Testing the textbook uncertainty estimate for a three-term power-law potential in two dimensions

(a) A particle in two dimensions has H = −∇² + V with V = 9r³ + 2r − 16/r (ħ²/2m = 1). E₀ is its lowest energy with angular momentum ℓ = 1. The kinetic energy here is at least 4/⟨r²⟩. Let C be the minimum over s > 0 of F = 4/s² + V(s). Prove or refute the claim E₀ ≥ C.
(b) E₀ is its lowest energy with angular momentum ℓ = 2. The kinetic energy here is at least 9/⟨r²⟩. Let C be the minimum over s > 0 of F = 9/s² + V(s). The rest is as in (a).
(c) E₀ is its lowest energy with angular momentum ℓ = 3. The kinetic energy here is at least 16/⟨r²⟩. Let C be the minimum over s > 0 of F = 16/s² + V(s). The rest is as in (a).

Bounds, including those on C, are rounded outwards (lower ones down, upper ones up). Gaps and percentages come from the rounded numbers as printed.

(a) Writing ψ = re^(iθ)f(r) makes f a radial function in 4 dimensions, with ∇²f = f″ + 3f′/r and weight r³.

Jensen's inequality would settle it if V were convex in r², but 2r and −16/r are concave in it. Here F = 9s³ + 2s − 16/s + 4/s², and
  s²(F + 57/4) = 9s⁵ + 2s³ + 57s²/4 − 16s + 4 = (s − 1/2)²(9s³ + 9s² + 35s/4 + 311/96) + (1681/96)(s − 35/82)² ≥ 0
while F(1/2) = 9/8 + 1 − 32 + 16 = −111/8 < −13.87. So C is at most that, and at least −57/4 = −14.25.

The state f = e^(−ar) has ⟨rⁿ⁺¹⟩/⟨rⁿ⟩ = (n + 4)/(2a), and kinetic energy a². So ⟨H⟩ = a² + 135/a³ + 4/a − 32a/3, which has a minimum near a = 5.60, and a = 6 gives E₀ ≤ 36 + 5/8 + 2/3 − 64 = −641/24 < −26.70. That is less than C, so the claim is false.

A valid lower bound. For real W(r), integrating ‖f′ + Wf‖² by parts gives H = A†A + U, with A = d/dr + W and U = V + div W − W², where div W = W′ + 3W/r (it is enough to treat f that vanish near r = 0). As A†A ≥ 0, E₀ ≥ inf U, and a number lies under U if the difference can be written with no negative term. With W = br + a, U = 9r³ − b²r² + (2 − 2ab)r + 4b − a² + (3a − 16)/r, and inf U is largest near a = 5.33 and b = 0.503. For W = r/2 + 16/3,
  div W = 2 + 16/r and W² = r²/4 + 16r/3 + 256/9
  U = 9r³ − r²/4 − 10r/3 − 238/9
  U + 409/15 = 9r³ − r²/4 − 10r/3 + 37/45 = (r − 1/3)²(9r + 2) + (15/4)(r − 2/5)² ≥ 0
so E₀ ≥ −409/15 > −27.27.

So −27.27 ≤ E₀ ≤ −26.70, a gap of 1.8% of the kinetic energy (31.2). Numerically (uncertified) E₀ ≈ −26.938. On the same scale the lower bound misses it by 1.1%, and the upper by 0.76%. C ≈ −14.086 lies above the numerical E₀ by 41% of that scale.

(b) Writing ψ = r²e^(2iθ)f(r) makes f a radial function in 6 dimensions, with ∇²f = f″ + 5f′/r and weight r⁵.

Jensen's inequality would settle it if V were convex in r², but 2r and −16/r are concave in it. Here F = 9s³ + 2s − 16/s + 9/s², and
  s²(F + 1/6) = 9s⁵ + 2s³ + s²/6 − 16s + 9 = s(s − 3/4)²(9s² + 27s/2 + 275/16) + (881/48)(s − 7/10)² + 107s/3840 + 31/4800 ≥ 0
while F(3/4) = 243/64 + 3/2 − 64/3 + 16 = −7/192 < −0.03. So C is at most that, and at least −1/6 > −0.17.

The state f = e^(−a²r²/2) has ⟨rⁿ⁺²⟩/⟨rⁿ⟩ = (n + 6)/(2a²) and ⟨r⟩ = 15√π/(16a), and kinetic energy 3a². So ⟨H⟩ = 3a² + 945√π/(32a³) + 15√π/(8a) − 6√π·a, which has a minimum near a = 2.51, and a = 5/2 gives E₀ ≤ 75/4 + 189√π/100 + 3√π/4 − 15√π = 75/4 − 309√π/25 < −3.15. That is less than C, so the claim is false.

A valid lower bound. For real W(r), integrating ‖f′ + Wf‖² by parts gives H = A†A + U, with A = d/dr + W and U = V + div W − W², where div W = W′ + 5W/r (it is enough to treat f that vanish near r = 0). With W = kr + b + a/r, U = 9r³ − k²r² + (2 − 2bk)r − 2ak − b² + 6k + (−2ab + 5b − 16)/r + (4a − a²)/r², and inf U is largest near a = 0.224, b = 2.09 and k = 2.94. For W = 11r/4 + 9/4 + 3/(16r),
  div W = 33/2 + 45/(4r) + 3/(4r²) and W² = 121r²/16 + 99r/8 + 195/32 + 27/(32r) + 9/(256r²)
  U = 9r³ − 121r²/16 − 83r/8 + 333/32 − 179/(32r) + 183/(256r²)
  r²(U + 3101/768) = 9r⁵ − 121r⁴/16 − 83r³/8 + 11093r²/768 − 179r/32 + 183/256 = (r − 3/4)²[(r − 1/3)²(9r + 183/16) + r²/2 + 5r/72] + 7r³/288 ≥ 0
so E₀ ≥ −3101/768 > −4.04.

So −4.04 ≤ E₀ ≤ −3.15, a gap of 4.5% of the kinetic energy (19.8). Numerically (uncertified) E₀ ≈ −3.722. On the same scale the lower bound misses it by 1.6%, and the upper by 2.9%. C ≈ −0.068 lies above the numerical E₀ by 18% of that scale.

(c) Writing ψ = r³e^(3iθ)f(r) makes f a radial function in 8 dimensions, with ∇²f = f″ + 7f′/r and weight r⁷.

Jensen's inequality would settle it if V were convex in r², but 2r and −16/r are concave in it. Here F = 9s³ + 2s − 16/s + 16/s², and
  s²(F − 51/5) = 9s⁵ + 2s³ − 51s²/5 − 16s + 16 = (s − 9/10)²(9s³ + 81s²/5 + 2387s/100 + 4911/250) + 49s/2000 + 2209/25000 ≥ 0
while F(7/8) = 3087/512 + 7/4 − 128/7 + 1024/49 < 10.40. So C is at most that, and at least 51/5 = 10.2.

The state f = e^(−a²r²/2) has ⟨rⁿ⁺²⟩/⟨rⁿ⟩ = (n + 8)/(2a²) and ⟨r⟩ = 35√π/(32a), and kinetic energy 4a². So ⟨H⟩ = 4a² + 2835√π/(64a³) + 35√π/(16a) − 5√π·a, which has a minimum near a = 2.28, and a = 9/4 gives E₀ ≤ 81/4 + 35√π/9 + 35√π/36 − 45√π/4 = 81/4 − 115√π/18 < 8.93. That is less than C, so the claim is false.

A valid lower bound. For real W(r), integrating ‖f′ + Wf‖² by parts gives H = A†A + U, with A = d/dr + W and U = V + div W − W², where div W = W′ + 7W/r (it is enough to treat f that vanish near r = 0). With W = br + a/r, U = 9r³ − b²r² + 2r + 8b − 2ab − 16/r + (6a − a²)/r², and inf U is largest near a = 0.661 and b = 4.38. For W = 87r/20 + 27/(40r),
  div W = 174/5 + 81/(20r²) and W² = 7569r²/400 + 2349/400 + 729/(1600r²)
  U = 9r³ − 7569r²/400 + 2r + 11571/400 − 16/r + 5751/(1600r²)
  r²(U − 257/30) = 9r⁵ − 7569r⁴/400 + 2r³ + 24433r²/1200 − 16r + 5751/1600 = (r − 7/12)²[(r − 1)²(9r + 3431/400) + (r − 11/8)² + 13r/800 + 153/6400] + (1/32)(r − 7/8)² + 17r/28800 + 1/4096 ≥ 0
so E₀ ≥ 257/30 > 8.56.

So 8.56 ≤ E₀ ≤ 8.93, a gap of 1.8% of the kinetic energy (21.1). Numerically (uncertified) E₀ ≈ 8.776. On the same scale the lower bound misses it by 1.0%, and the upper by 0.73%. C ≈ 10.336 lies above the numerical E₀ by 7.4% of that scale.